Local energies of the spin-(1, ½) XXZ chain with a staggered field along x

Each cell n ∈ ℤ has spins aₙ and bₙ of lengths 1 and ½ (ħ = 1), and

H = Σₙ [aˣₙbˣₙ + aʸₙbʸₙ + bˣₙaˣₙ₊₁ + bʸₙaʸₙ₊₁ + 1.5 (aᶻₙbᶻₙ + bᶻₙaᶻₙ₊₁) + 0.25 aˣₙ − 0.25 bˣₙ].

Bound the ground-state energy per cell, e, by Barta's inequality with Jastrow functions.

Bounds are rounded outwards (lower ones down, upper ones and ⟨H⟩ up). Gaps come from the printed bounds.

Turning every aₙ by π about z leaves no positive off-diagonal element. The ground state is then nonnegative, so for any ψ > 0, e is an average of the local energy Hψ/ψ per cell over configurations, and at least its minimum. For spins of length s and z component m, put ψ = φ Π √binomial(2s, s + m). A step from m to m ± 1 then contributes s ∓ m in place of a square root. A pattern lists the sites in the order a₁, b₁, a₂, … and repeats. In patterns, +, 0 and − are m = 1, 0 and −1.

For φ = 1 the local energy is 1.125 on +↑, −3.875 on +↓, −1.375 on 0↑, −0.125 on +↑0↑ and −2.625 on +↓0↓, and a search of all patterns finds nothing lower than −3.875.

For φ = Πₙ u^((aᶻₙ)²), lowering aᶻₙ and raising bᶻₙ multiplies φ by u^(−2aᶻₙ + 1); lowering bᶻₙ and raising aᶻₙ₊₁, by u^(2aᶻₙ₊₁ + 1); lowering aᶻₙ, by u^(−2aᶻₙ + 1); lowering bᶻₙ, by 1 (with the values before the move).

pattern | local energy | at u = 2
+↑ | 1.375 − 0.25u⁻¹ | 1.2500
+↓ | −1.625 − 2.25u⁻¹ | −2.7500
0↑ | −0.125 − 1.25u | −2.6250
+↑+↓ | −0.125 − 1.25u⁻¹ | −0.7500
+↓0↓ | −0.875 − 1.125u⁻¹ − 0.625u | −2.6875

Each piece of the local energy depends on at most two consecutive spins, so a configuration is a path through overlapping words, and the lowest is a cycle. The table shows a few, including the lowest from a search of them all, the pattern +↓, so e ≥ −2.75.

For φ = Πₙ u^(2 (aᶻₙbᶻₙ + bᶻₙaᶻₙ₊₁)), lowering aᶻₙ and raising bᶻₙ multiplies φ by u^(−2bᶻₙ₋₁ + 2aᶻₙ + 2aᶻₙ₊₁ − 1); lowering bᶻₙ and raising aᶻₙ₊₁, by u^(−2aᶻₙ − 2aᶻₙ₊₁ + 2bᶻₙ₊₁ − 1); lowering aᶻₙ, by u^(−2bᶻₙ₋₁ − 2bᶻₙ); lowering bᶻₙ, by u^(−2aᶻₙ − 2aᶻₙ₊₁).

pattern | local energy | at u = 11/15
+↑ | 1.5 − 0.125u⁻⁴ − 0.25u⁻² | 0.6029
+↓ | −1.5 − 0.25u² − 2.125u⁴ | −2.249005
0↑ | −1.125 − 0.125(u⁻² + u²) | −1.4247
+↑+↓ | −0.25 − 0.0625(u⁻⁴ + u⁴) − u² | −1.0220
+↑0↓ | −1 − 0.25u⁻⁴ − 0.0625(u⁻² + u²) | −2.0143
+↑−↓ | −0.375 − u⁻² | −2.2345

With words of four spins, the search finds no cycle below the pattern +↓, so e ≥ −2.2491.

For φ = Πₙ u^((aᶻₙ)²) v^(2 (aᶻₙbᶻₙ + bᶻₙaᶻₙ₊₁)) w^(aᶻₙaᶻₙ₊₁) t^(2 bᶻₙbᶻₙ₊₁), lowering aᶻₙ and raising bᶻₙ multiplies φ by u^(−2aᶻₙ + 1) v^(−2bᶻₙ₋₁ + 2aᶻₙ + 2aᶻₙ₊₁ − 1) w^(−aᶻₙ₋₁ − aᶻₙ₊₁) t^(2bᶻₙ₋₁ + 2bᶻₙ₊₁); lowering bᶻₙ and raising aᶻₙ₊₁, by u^(2aᶻₙ₊₁ + 1) v^(−2aᶻₙ − 2aᶻₙ₊₁ + 2bᶻₙ₊₁ − 1) w^(aᶻₙ + aᶻₙ₊₂) t^(−2bᶻₙ₋₁ − 2bᶻₙ₊₁); lowering aᶻₙ, by u^(−2aᶻₙ + 1) v^(−2bᶻₙ₋₁ − 2bᶻₙ) w^(−aᶻₙ₋₁ − aᶻₙ₊₁); lowering bᶻₙ, by v^(−2aᶻₙ − 2aᶻₙ₊₁) t^(−2bᶻₙ₋₁ − 2bᶻₙ₊₁).

pattern | local energy | at u = 9/8, v = 11/15, w = 9/8, t = 10/11
+↑ | 1.5 − 0.25u⁻¹v⁻²w⁻² − 0.125v⁻⁴t⁻² | 0.6505
+↓ | −1.5 − 0.25u⁻¹v²w⁻² − 2u⁻¹v⁴w⁻²t⁻² − 0.125v⁴t⁻² | −2.12971
0↑ | −0.125(t⁻² + uv⁻² + uv²) − ut⁻² | −1.8496
+↑+↓ | −0.25u⁻¹w⁻² − u⁻¹v²w⁻²t² − 0.0625(v⁻⁴t² + v⁴t²) | −0.6813
+↑−↓ | −u⁻¹v⁻²w²t² − 0.25u⁻¹w² − 0.125t² | −2.1134
0↑0↓ | −0.125t² − uv⁻²t² − 0.25u | −2.1134
+↓0↑0↓ | −0.5 − 0.75u⁻¹v² − (1/24)t² − (1/12)(v² + uw) − (1/3)uv⁻²wt² − (5/12)uw⁻¹ | −2.1082
0↑−↑0↓−↓ | −0.0625(u⁻¹v⁻² + v⁻² + v² + uw²) − 0.5625u⁻¹v² − 0.25uv⁻⁴w² − 0.3125uw⁻² | −2.1196

With words of six spins, the search finds no cycle below the pattern +↓, so e ≥ −2.1298.

A matrix-product state of bond dimension 32 gives e ≤ −1.947. Each row below optimizes one factor for every product of z components of its type and of even degree. Distances count places in the order above. The factors printed above were simplified, so a row of the same type can do better. A gap is the distance to −1.947 as a fraction of |e| ≈ 1.947.

products | factors | e ≥ | gap | some lowest patterns | ⟨H⟩ in ψ | time
one site | 1 | −2.713 | 39% | 0↓, −↑ | −1.104 | 0.01 s
pairs, distance ≤ 1 | 3 | −2.243 | 15% | −↑, +↑−↓, +↓−↑ | −1.875 | 0.02 s
pairs, distance ≤ 2 | 5 | −2.124 | 9.1% | −↑, +↑−↓, +↓−↑ | −1.862 | 0.01 s
pairs, distance ≤ 3 | 7 | −2.105 | 8.1% | +↓, −↑, +↑−↓ | −1.914 | 0.04 s
pairs, distance ≤ 4 | 9 | −2.079 | 6.8% | +↓, −↑, 0↑0↓ | −1.904 | 0.3 s
degree ≤ 4, distance ≤ 2 | 9 | −2.060 | 5.8% | +↓, −↑, +↑−↓ | −1.926 | 0.04 s
degree ≤ 4, distance ≤ 3 | 19 | −2.026 | 4.1% | +↓, −↑, −↓ | −1.937 | 0.2 s

So local energies and that state give −2.026 ≤ e ≤ −1.947. The lower bound comes from the optimized factors of the row “degree ≤ 4, distance ≤ 3”, by a separate certificate that is not printed. For comparison, locally translation-invariant density matrices on five spins give e ≥ −1.971 (0.2 s), a gap of 0.024, which is 3.3 times narrower than the 0.079 of local energies. Altogether, with those density matrices, −1.971 ≤ e ≤ −1.947.